A random-field ferromagnet on the ruby lattice, repeating every 24 sites

The infinite ruby lattice has sites (−1,−1), (2,−1), (1,1), (3,1), (−1,2), (1,3), repeated with periods (5,0) and (0,5), with metric R² = x² + xy + y². Spins σ = ±1 have H = −Σ J σσ′ − Σ η σ, with bonds on the pairs at R² = 3 and those at 4. The couplings have periods (10,0) and (0,10). A cell's sites are a (−1,−1), b (2,−1), c (4,−1), d (7,−1), e (1,1), f (3,1), g (6,1), h (8,1), i (−1,2), j (4,2), k (1,3), l (6,3), m (−1,4), n (2,4), o (4,4), p (7,4), q (1,6), r (3,6), s (6,6), t (8,6), u (−1,7), v (4,7), w (1,8), x (6,8). Two letters name a bond, which may cross into the next cell. Unless listed, J = 1 and η = 0.

Sample 1: η = −1 on w; η = 1 on a, f; η = −2 on d, g, i, j; η = 2 on h, n, q; η = −3 on c, l; η = 3 on e, p, r, v; η = −4 on t, u; η = 4 on b, m.
Sample 2: η = −1 on f, i; η = 1 on j, q; η = −2 on k, u, v, w; η = 2 on m, r; η = −3 on g, l; η = 3 on o, t; η = −4 on s; η = 4 on b, p.
Sample 3: η = −1 on o, r; η = −2 on u; η = 2 on v; η = −3 on t; η = −4 on k; η = 4 on l, s, w.
Sample 4: η = −1 on u; η = 1 on b, d, i, j, r; η = 2 on n; η = −3 on k, p, x; η = 3 on h, v; η = −4 on f, m, s; η = 4 on w.

Bound each sample's ground-state energy per cell, E₀, over all configurations of the infinite lattice.

Per cell, E = −S + 2W, where S is the sum of the strengths |J| and |η|, and W is that sum over the broken (positive) terms. A path of bonds between opposite fields, written [a…b], must break a bond or an end's field. If such paths are weighted so that those through each term add to at most its strength, their total weight is at most W. Those tried here repeat no letter and have at most 6 terms.

Sample 1 has S = 99. Its shortest candidates have 3 terms ([ad], [au], [aw], [bc], [bw], [cf], [cv], [ei], [fj], [gh], [hi], [hl], [im], [ip], [jn], [lp], [mt], [qu], [qw], [rw]), and the best weights give W ≥ 13. Breaking bc, cv, jn, lp, mt, qu, a, f, h, i, w in every cell (a single letter is a field) would pay for these, but gives [cfe] no break. Allowing up to 4, 5 terms (67, 205 candidates) gives 17, 19.
The certificate puts weight 1 on [ad], [bc], [cf], [cv], [ei], [gh], [hl], [im], [jn], [lp], [mt], [qu], [rw], [efj], [lor], [tsv], [dxsp], [gjon], [qwau]. So E₀ ≥ −99 + 2·19 = −61.
Setting σ = −1 only on c, d, g, j, l, o, t, u, x breaks ad, au, bc, cf, cv, fj, gh, hl, jn, lp, mt, no, or, qu, st, sx, i, w, so W = 19 and E₀ = −61. The shortest paths proved 68% of W.

Sample 2 has S = 88. Its shortest candidates have 3 terms ([bv], [bw], [fj], [gj], [im], [ip], [km], [lo], [lp], [ps], [qu], [qw], [rv], [rw], [st], [tu]), and the best weights give W ≥ 13. Breaking bv, bw, km, lo, lp, ps, rv, rw, st, tu, i, j, q in every cell would pay for these, but gives [bek] no break. Allowing up to 4, 5 terms (53, 151 candidates) gives 17, 19.
The certificate puts weight 1 on [bw], [im], [km], [lp], [lo], [ps], [qu], [rv], [rw], [st], [tu], [bef], [bvs], [gjo], [kno], [bcxs], [gdxt], [jfcv], [lhip]. So E₀ ≥ −88 + 2·19 = −50.
Setting σ = +1 only on b, m, p, t breaks bc, be, bv, bw, im, ip, km, lp, ps, st, tu, tx, j, o, q, r, so W = 19 and E₀ = −50. The shortest paths proved 68% of W. A ground state can break terms with spare strength only at zero density, and here these are ad, ah, au, aw, du, ei, ek, fk, gh, gl, jn, mp, mt, nq, or, qr, qw, g, p.

Sample 3 has S = 73. Its shortest candidates have 3 terms ([lo], [rv], [rw], [st]), and the best weights give W ≥ 3. Breaking lo, st, r in every cell would pay for these, but gives [orv] no break. Allowing up to 4, 5 terms (14, 44 candidates) gives 6, 11.
The certificate puts weight 1 on [rv], [st], [orw], [sxt], [uaw], [knol], [kmps], [kebw], [kfcv], [lgdu], [tuqw]. So E₀ ≥ −73 + 2·11 = −51.
Setting σ = +1 on the whole cell breaks k, o, r, t, u, so W = 11 and E₀ = −51. The shortest paths proved 27% of W. Strength is spare on ad, ah, bc, bv, cx, dx, ef, ei, fj, gh, gj, hi, hl, im, ip, jn, jo, lp, mt, nq, qr, sv, l, s.

Sample 4 has S = 87. Its shortest candidates have 3 terms ([du], [dx], [fj], [im], [ip], [kn], [sv]), and the best weights give W ≥ 5. Breaking fj, kn, sv, d, i in every cell would pay for these, but gives [bek] no break. Allowing up to 4, 5 terms (38, 135 candidates) gives 10, 12.
The certificate puts weight 1 on [fj], [im], [kn], [sv], [bef], [fcv], [hip], [hlp], [nqu], [dutx], [hadx], [wbcx]. So E₀ ≥ −87 + 2·12 = −63.
Setting σ = −1 only on c, e, f, i, k, m, p, s, t, x breaks bc, be, cv, dx, fj, hi, kn, lp, sv, tu, i, u, so W = 12 and E₀ = −63. The shortest paths proved 42% of W.

All this took 0.2 s, with the cell's paths already listed.